The order of the low levels of BeH₂⁴⁺ (triangle with sides R and 3R/2 at 90°, R = 1.25 bohr)

Two electrons move in the continuum around fixed nuclei: H(1) is a distance R from H(2) and Be is 3R/2 from it, at an angle of 90°, where R = 1.25. In atomic units Ĥ = h₁ + h₂ + 1/r₁₂, with h = −∇²/2 − 1/r_H(1) − 1/r_H(2) − 4/r_Be. Energies omit the nuclear repulsion, 1/1.25 + 4/1.875 + 4/2.2535 ≈ 4.708. The point group is Cs, with H(1) at (1.63, 0, 0), H(2) at (0.83, −0.96, 0) and Be at (−0.61, 0.24, 0). Levels are numbered 1¹A′, 2¹A′, … in each sector. How much of their order can be proved?

Bounds are rounded outwards (lower ones down, upper ones up). Gaps come from the printed numbers.

The states of h below −1.59 are counted by the eigenvalues above 1 of its Birman–Schwinger kernel. Expanding that in 1518 Sturmians, with a bound on the rest, shows that eigenvalue number 12 is at most 0.969, so there are only 11: 8×a′ + 3×a″. Gaussian orbitals |i⟩ approximate those, and 11×a′ + 4×a″ more allow for correlation. Bounds on their residuals prove h ≥ Σ eᵢ|i⟩⟨i| − 1.59(1 − P), where P projects on all 26. These are the main ones used below, with their radius about the centre of charge, their mean inverse distance from each kind of centre (which shows where they sit) and their e:

orbital | √⟨r²⟩ | ⟨1/r_H(1)⟩ | ⟨1/r_H(2)⟩ | ⟨1/r_Be⟩ | e
1a′ | 0.782 | 0.45 | 0.54 | 4.00 | −8.981
2a′ | 1.27 | 0.86 | 1.11 | 0.82 | −3.603
3a′ | 1.41 | 0.50 | 0.56 | 0.98 | −2.968
1a″ | 1.40 | 0.45 | 0.52 | 1.01 | −2.927
4a′ | 1.8 | 0.34 | 0.39 | 1.04 | −2.718
5a′ | 1.7 | 0.97 | 0.81 | 0.78 | −2.456

Without repulsion a configuration has its bare energy, the sum of its e. A state with an electron outside P is only known to lie above −8.981 − 1.59 = −10.571, a ceiling on every bound from these orbitals. Bazley's projection restores part of the repulsion: by Cauchy–Schwarz, 1/r₁₂ is at least the operator that is (Q r₁₂ Q)⁻¹ on a set Q of configurations and 0 elsewhere, so that replacement lowers every level. Here Q holds all 676 products, and the true Ĥ in the same space gives upper bounds (16 s). Each gap is relative to the level's distance below the one-electron ion at −8.979.

level | leading configuration (uncertified) | its bare energy | lower | upper | gap
1¹A′ | (1a′)² 98% | −8.981 − 8.981 = −17.962 | −15.781 | −15.606 | 2.6%
1³A′ | 1a′ 2a′ 96% | −8.981 − 3.603 = −12.584 | −11.919 | −11.912 | 0.24%
2¹A′ | 1a′ 2a′ 93% | −8.981 − 3.603 = −12.584 | −11.876 | −11.860 | 0.56%
2³A′ | 1a′ 3a′ 92% | −8.981 − 2.968 = −11.949 | −11.151 | −11.137 | 0.65%
3¹A′ | 1a′ 3a′ 86% | −8.981 − 2.968 = −11.949 | −11.103 | −11.080 | 1.1%
1³A″ | 1a′ 1a″ 95% | −8.981 − 2.927 = −11.908 | −11.074 | −11.057 | 0.82%
1¹A″ | 1a′ 1a″ 91% | −8.981 − 2.927 = −11.908 | −11.014 | −10.985 | 1.4%
3³A′ | 1a′ 4a′ 87% | −8.981 − 2.718 = −11.699 | −10.934 | −10.915 | 0.98%
4¹A′ | 1a′ 4a′ 87% | −8.981 − 2.718 = −11.699 | −10.840 | −10.795 | 2.5%
4³A′ | 1a′ 5a′ 82% | −8.981 − 2.456 = −11.437 | −10.779 | −10.750 | 1.6%
5¹A′ | 1a′ 5a′ 81% | −8.981 − 2.456 = −11.437 | −10.714 | −10.663 | 3.0%

The same calculation puts every other level at −10.571 or above, so exactly 6·1 + 5·3 = 21 states lie lower, counting each level's spin and spatial degeneracy. The proved order is 1¹A′ < 1³A′ < 2¹A′ < 2³A′ < 3¹A′ < 1³A″ < 1¹A″ < 3³A′ < 4¹A′ < 4³A′ < 5¹A′.

Separate Temple–Lehmann bounds with correlated Gaussians narrow 1¹A′ to [−15.6160362, −15.6160199], 1³A′ to [−11.913584, −11.913094], 2¹A′ to [−11.8632, −11.8617] and 1³A″ to [−11.064190, −11.063257].

Where one configuration makes up at least half of both a triplet and a singlet of the same symmetry, the best of these enclosures test Hund's rule. The means are those of the pure configuration in each spin:

configuration | levels | ⟨r₁₂⟩ | ⟨1/r₁₂⟩ | singlet − triplet | lower level
1a′ 2a′ | 1³A′, 2¹A′ | 1.64, 1.61 | 0.721, 0.816 | [0.049894, 0.051884] | triplet
1a′ 3a′ | 2³A′, 3¹A′ | 1.37, 1.30 | 0.890, 1.02 | [0.034, 0.071] | triplet
1a′ 1a″ | 1³A″, 1¹A″ | 1.32, 1.25 | 0.915, 1.06 | [0.049257, 0.079190] | triplet
1a′ 4a′ | 3³A′, 4¹A′ | 1.42, 1.38 | 0.843, 1.01 | [0.075, 0.139] | triplet
1a′ 5a′ | 4³A′, 5¹A′ | 1.97, 1.94 | 0.667, 0.775 | [0.036, 0.116] | triplet